A particle in a polyiamond of 19 triangles

·· ▲A ·· ▲B ▼C ·· ··
▲D ▼E ▲F ▼G ▲H ▼I ··
▼J ▲K ▼L ▲M ▼N ▲O ▼P
·· ▼Q ▲R ▼S ·· ·· ··

These equilateral triangles of side 1 are joined along their common edges. Bound the lowest eigenvalue λ₁ of the continuum −∇² with hard walls. Which corners limit the accuracy?

Bounds are rounded outwards (lower ones down, upper ones up), and the tabulated levels μ are rounded down. Gaps come from the printed bounds.

The area is 19√3/4, so Faber–Krahn gives λ₁ ≥ 2.208. Along the three lattice directions, chord lengths ℓ are at most (4, 4, 3) in K and L; (4, 3, 3) in F, G, M and N; (3, 3, 3) in H. Each chord costs at least π²/ℓ², |∇ψ|² is 2/3 of the three squared derivatives' sum, and no triangle, listed or not, has a smaller Σ1/ℓ² than the first, so λ₁ ≥ (2π²/3)(1/16 + 1/16 + 1/9) ≥ 1.553.

Crouzeix–Raviart functions are linear on each triangle and match only at edge midpoints. Their lowest level μ obeys μu = 16u − 4s, where s sums u over the other edges of an edge's two triangles. By Collatz–Wielandt, the largest s/u for any positive u on the 21 inner edges bounds μ from below:

edge | u | s | s/u ≤
AE | 31 | 36 + 69 = 105 | 3.388
BC | 15 | 48 | 3.200
BG | 48 | 15 + 80 + 68 = 163 | 3.396
DE | 36 | 31 + 22 + 69 = 122 | 3.389
DJ | 22 | 36 + 39 = 75 | 3.410
EF | 69 | 31 + 36 + 80 + 89 = 236 | 3.421
FG | 80 | 48 + 69 + 89 + 68 = 274 | 3.425
FL | 89 | 69 + 80 + 73 + 83 = 305 | 3.427
GH | 68 | 48 + 80 + 39 + 65 = 232 | 3.412
HI | 39 | 68 + 65 = 133 | 3.411
HN | 65 | 68 + 39 + 71 + 44 = 222 | 3.416
JK | 39 | 22 + 73 + 38 = 133 | 3.411
KL | 73 | 89 + 39 + 38 + 83 = 249 | 3.411
KQ | 38 | 39 + 73 + 17 = 129 | 3.395
LM | 83 | 89 + 73 + 71 + 51 = 284 | 3.422
MN | 71 | 65 + 83 + 51 + 44 = 243 | 3.423
MS | 51 | 83 + 71 + 20 = 174 | 3.412
NO | 44 | 65 + 71 + 13 = 149 | 3.387
OP | 13 | 44 | 3.385
QR | 17 | 38 + 20 = 58 | 3.412
RS | 20 | 51 + 17 = 68 | 3.400

So μ ≥ 16 − 4×305/89 = 204/89, from FL. Liu's bound 1/λ₁ ≤ 1/μ + (0.1893h)² allows for what such functions miss on triangles of side h. With h = 1 it gives λ₁ ≥ 2.118. From above, take a continuous piecewise linear ψ with these values on the lattice with h = 1/2, where dots lie on the wall:

         ·       ·   ·   ·
       ·   ·   ·   1   ·
     ·   4   ·   5   ·   ·   ·
   ·   8  12  13  10   4   ·
 ·   7  15  19  17  10   ·   ·   ·
   ·  10  18  19  12   5   1   ·
     ·  10  14  11   ·   ·   ·
       ·   6   6   ·
         ·   ·   ·

With Σψ² = 3003 and Σψψ′ = 7335 over neighbouring pairs, λ₁ ≤ 32(9009 − 7335)/(9009 + 7335) ≤ 3.278. On finer meshes, the same two methods give:

h | edges | μ | lower | upper | gap/upper | time
1/2 | 99 | 2.704 | 2.640 | 3.271 | 19% | 10 ms
1/4 | 426 | 2.8448 | 2.826 | 3.052 | 7.4% | 20 ms
1/8 | 1764 | 2.899 | 2.894 | 2.979 | 2.9% | 50 ms
1/16 | 7176 | 2.9212 | 2.920 | 2.954 | 1.2% | 0.5 s (also bounding λ₂ to λ₅)

The finest mesh also proves λ₂ ≥ ρ = 6.67. For a normalized trial state u of energy Λ < ρ and a field σ with div σ = −Λu, let η² = ∫|σ − ∇u|². Lehmann–Goerisch gives 1/λ₁ ≤ 1/Λ + ρη²/(Λ²(ρ − Λ)).

degree | triangles | η² | lower | upper Λ | gap/upper | time
2 | 76 | 0.059 | 2.87 | 2.98 | 3.7% | 20 ms
4 | 76 | 0.0152 | 2.918 | 2.9459 | 0.95% | 30 ms
2 | 172, graded | 0.0088 | 2.928 | 2.9444 | 0.56% | 20 ms
4 | 268, graded | 7.2×10⁻⁵ | 2.93641 | 2.936542 | 0.0045% | 50 ms

At a corner of angle θ, ψ grows as r to the power 180°/θ. With degree 4 and no grading, the small triangles that touch singular corners hold these shares of η²:

corner shared by | angle | exponent | share
ABEFG | 300° | 3/5 | 51.4%
BCGHI | 300° | 3/5 | 21.0%
HINOP | 300° | 3/5 | 19.6%
MNOS | 240° | 3/4 | 7.5%
the other five together | – | – | 0.2%

The rest of the mesh holds 0.3%.